A waveguide of width 2 with two bulges

x | 0 | 2 | 8 | 11 | 13 | 17 | 19 | 20 | 22 | 24
ceiling | 2 | 2 | 1 | −2 | −1 | 1 | 2 | 0 | 0 | −2
floor | 0 | 1 | −1 | −3 | −2 | −1 | −2 | −2 | −3 | −4

Two hard walls run straight between these heights, and level beyond them. Bound the eigenvalues λₙ of −∇² below the continuum.

Bounds are rounded outwards (lower ones down, upper ones up), and all levels with the potential V are rounded down. Gaps and percentages come from the printed numbers.

The continuum's edge is π²/4 = 2.467401. A cross-section of width w costs at least V = π²/w², so the lowest level of −f″ + Vf is a lower bound. Trial states f(x) times the local transverse ground state instead see W = V + (π²(a² + ab + b²)/3 + (a − b)²/4)/w², where a and b are the floor's and ceiling's slopes. So every level of −f″ + Wf is an upper bound (Born–Huang).

x | w | a, b | Ww²
0 to 2 | 2 to 1 | 1/2, 0 | 13π²/12 + 1/16 = 10.75
2 to 8 | 1 to 2 | −1/3, −1/6 | 115π²/108 + 1/144 = 10.52
8 to 11 | 2 to 1 | −2/3, −1 | 46π²/27 + 1/36 = 16.84
11 to 13 | 1 | 1/2, 1/2 | 5π²/4 = 12.34
13 to 17 | 1 to 2 | 1/4, 1/2 | 55π²/48 + 1/64 = 11.32
17 to 19 | 2 to 4 | −1/2, 1/2 | 13π²/12 + 1/4 = 10.94
19 to 20 | 4 to 2 | 0, −2 | 7π²/3 + 1 = 24.03
20 to 22 | 2 to 3 | −1/2, 0 | 13π²/12 + 1/16 = 10.75
22 to 24 | 3 to 2 | −1/2, −1 | 19π²/12 + 1/16 = 15.69

At the energy edge − κ², the solution that decays on the left starts with f′/f = κ. By Sturm, a level lies lower exactly if f has a node or ends with f′/f < −κ. In unit steps, integrate with each step's least V at κ = 1.2, and with its largest W at κ = 0. The integration carries unrounded values.

to x | w there | least V | f′/f | largest W | f′/f
1 | 3/2 | 2.467 | 1.200 | 4.780 | 1.382
2 | 1 | 4.386 | 1.813 | 10.755 | 2.872
3 | 7/6 | 7.251 | 2.489 | 10.516 | 2.837
4 | 4/3 | 5.552 | 2.132 | 7.726 | 2.298
5 | 3/2 | 4.386 | 1.840 | 5.915 | 1.867
6 | 5/3 | 3.553 | 1.599 | 4.674 | 1.503
7 | 11/6 | 2.936 | 1.394 | 3.786 | 1.180
8 | 2 | 2.467 | 1.216 | 3.129 | 0.874
9 | 5/3 | 2.467 | 1.201 | 6.063 | 1.865
10 | 4/3 | 3.553 | 1.571 | 9.474 | 2.642
11 | 1 | 5.552 | 2.118 | 16.843 | 3.791
12 | 1 | 9.870 | 2.971 | 12.337 | 3.143
13 | 1 | 9.870 | 2.974 | 12.337 | 3.142
14 | 5/4 | 6.317 | 2.306 | 11.325 | 2.977
15 | 3/2 | 4.386 | 1.844 | 7.248 | 2.195
16 | 7/4 | 3.223 | 1.498 | 5.033 | 1.622
17 | 2 | 2.467 | 1.224 | 3.698 | 1.156
18 | 3 | 1.097 | 0.588 | 2.736 | 0.680
19 | 4 | 0.617 | 0.065 | 1.216 | −0.721
20 | 2 | 0.617 | −0.383 | 6.007 | 1.695
21 | 5/2 | 1.579 | 0.127 | 2.689 | 0.737
22 | 3 | 1.097 | 0.173 | 1.721 | −0.138
23 | 5/2 | 1.097 | 0.206 | 2.510 | −0.110
24 | 2 | 1.579 | 0.574 | 3.922 | 0.972

The first ends above −1.2 with no node, so no level is below 1.027. The second fails to show binding. These and finer steps give these levels, where with V only the first is a bound:

step | levels with V | with W
1 | 1.089, 1.601, 2.291 | unbound
1/4 | 1.328, 1.757 | 2.053, 2.337
1/32 | 1.419, 1.815 | 1.907, 2.252

Cutting off a lead 1.5 widths down with a Robin wall of coefficient κ leaves a tail that costs at least its threshold minus κ². So λₙ is at least the smaller of that and the cut region's n-th level, which finite elements bound by Lehmann–Goerisch. The same functions, with tails that decay at the rate κ, give upper bounds. Binding is the edge minus the upper bound.

n | κ | lower | upper | binding/edge | gap/binding
1 | 0.8422 | 1.75791 | 1.75793 | 28.8% | 0.0028%
2 | 0.5479 | 2.16710 | 2.16711 | 12.2% | 0.0033%

Neumann cuts at x = 0 and 24 leave level 3 at or above 2.914, so exactly two levels lie below the edge. Of the binding energies of the first two, in steps of 1/32, V gives 148% and 217%, and W gives 79% and 72%.